Magnetization steps of spins 3/2 on a closed ladder of 5 rungs with crossed diagonals

All 10 sites have spin s = 3/2. H = Σ J Sᵢ·Sⱼ over 25 bonds:
J = 3 on 1–6, 2–7, 3–8, 4–9, 5–10
J = 1 on the path 1–2–…–10, 1–5, 1–7, 1–10, 2–6, 2–8, 3–7, 3–9, 4–8, 4–10, 5–9, 6–10
Bound the lowest energy E(S) of each total spin. With M the total Sᶻ, which M are provably the ground state's in H − hM?

Bounds on E(S) are rounded outwards (lower ones down, upper ones up). Gaps, steps and percentages come from the printed numbers.

The polarized state has E(15) = 20×2.25 + 5×6.75 = 78.75. A magnon Σ uᵢS⁻ᵢ lowers this by ε if εuᵢ = Σⱼ J sⱼ(uᵢ − uⱼ). Here Σⱼ J sⱼ is 10.5 on every site, which leads to ε(ε − 15)⁵(ε² − 15ε + 45)² = 0. The largest ε is 15 (5-fold). With each spin split into 2s spins 1/2, magnons are bosons whose hard cores and SᶻSᶻ repulsion (J > 0) only raise the energy, so E(15 − k) ≥ 78.75 − 15k, and ε is the saturation field. A mode with this ε has u = 1 on {1} and −1 on {6}, and 0 elsewhere. Another lives on {3,8}. No bond joins these sets, so the bound is attained for k ≤ 2, and M jumps by at least 2 at h = 15.

For S = 5, split H − 5M into solvable pieces, whose minima add up to a lower bound. S(A) sums the spins on the sites A, and a ⊗ b → c gives the sizes of two spins and of their sum. M′ is a piece's own M:
  S₁·S₆ − M′ is least at 3/2 ⊗ 3/2 → 0: −3.75 − 1×0 = −3.75; likewise S₂·S₇, S₃·S₈, S₄·S₉ and S₅·S₁₀
  0.5 S(1,2,6,7)² − 2M′ is least at spin 1: 0.5×2 − 2×1 = −1; likewise S(1,5,6,10)², S(2,3,7,8)², S(3,4,8,9)² and S(4,5,9,10)²
Bonds in several pieces get their full J: 3×1 = 3 on 1–6 (and bonds equivalent by symmetry). The pieces' fields total 2×2 + 1 = 5 on every site. Subtract the squares' s(s+1) terms, 37.5. The sum is −5×3.75 − 5×1 − 37.5 = −61.25, so at M = S, E(S) ≥ −61.25 + 5S.

A moment bound minimizes ⟨H⟩ requiring only ⟨O†O⟩ ≥ 0 for spin polynomials O of a given degree (at degree 3, scalars and vectors on connected sites), and that S² acts as S(S+1) in the moments used. From degree 2 it also uses two facts about a sector's lowest state: ⟨[H, Sᵢ·Sⱼ×Sₖ]⟩ = 0, and ⟨[O, [H, O]]⟩ ≥ 0 for O = Σ c Sᵢ·Sⱼ. At S = 5 the sizes are 3 (<0.1 s), 29 (<0.1 s) and 149 (0.2 s) moments. Certified bounds on E(S), with the pieces retuned for each S:
S | multiplets | magnons ≥ | pieces ≥ | degree 1 ≥ | degree 2 ≥ | degree 3 ≥ | trial ≤
14 | 9 | 63.75 | 63.75 | 48.74 | 62.74 | 63.69 | 63.75
13 | 45 | 48.75 | 48.75 | 34.74 | 47.74 | 48.68 | 48.75
12 | 165 | 33.75 | 34.75 | 21.74 | 33.74 | 34.49 | 34.76
11 | 485 | 18.75 | 21.75 | 9.74 | 20.74 | 21.17 | 21.76
10 | 1197 | 3.75 | 8.75 | −1.26 | 8.74 | 8.74 | 8.76
9 | 2553 | −11.25 | −1.25 | −11.26 | −2.26 | −2.26 | −1.24
8 | 4785 | −26.25 | −11.25 | −20.26 | −12.26 | −12.26 | −11.24
7 | 7965 | −41.25 | −20.25 | −28.26 | −21.26 | −21.26 | −20.24
6 | 11,845 | −56.25 | −28.25 | −35.26 | −29.26 | −29.26 | −28.24
5 | 15,753 | −71.25 | −36.25 | −41.26 | −36.26 | −36.26 | −36.24
4 | 18,657 | −86.25 | −41.25 | −46.26 | −42.26 | −42.26 | −41.24
3 | 19,425 | −101.25 | −46.25 | −50.26 | −47.26 | −47.22 | −46.24
2 | 17,225 | −116.25 | −50.25 | −53.26 | −51.26 | −51.18 | −50.24
1 | 11,925 | −131.25 | −53.25 | −55.26 | −54.25 | −54.13 | −53.24
0 | 4269 | −146.25 | −56.25 | −56.26 | −56.26 | −56.26 | −56.24

Relative to the spectrum's width, about 78.75 + 56.24 = 134.99, the worst gaps to the trial energies are 67% for magnons (at S = 0), mere rounding for pieces, 11% for degree 1 (at S = 14), 0.76% for degree 2 (at S = 2) and 0.76% for degree 3 (at S = 4).

M = S is lowest wherever its trial energy − hS is below the lower bound − hS′ of every other spin S′. That proves these steps below saturation:
  M = 0 between h = 0 and −53.25 + 56.24 = 2.99
  M = 2 between h = −50.24 + 53.25 = 3.01 and −46.25 + 50.24 = 3.99
  M = 3 between h = −46.24 + 50.25 = 4.01 and −41.25 + 46.24 = 4.99
  M = 5 between h = −36.24 + 41.25 = 5.01 and −28.25 + 36.24 = 7.99
  M = 7 between h = −20.24 + 28.25 = 8.01 and −11.25 + 20.24 = 8.99
  M = 8 between h = −11.24 + 20.25 = 9.01 and −1.25 + 11.24 = 9.99
  M = 10 between h = 8.76 + 1.25 = 10.01 and 21.75 − 8.76 = 12.99
  M = 12 between h = 34.76 − 21.75 = 13.01 and 48.75 − 34.76 = 13.99
  M = 13 between h = 48.75 − 34.75 = 14 and 63.75 − 48.75 = 15
The widest of these, at M = 0, spans 20% of the saturation field. The table leaves M = 1, 4, 6, 9 and 11 undecided.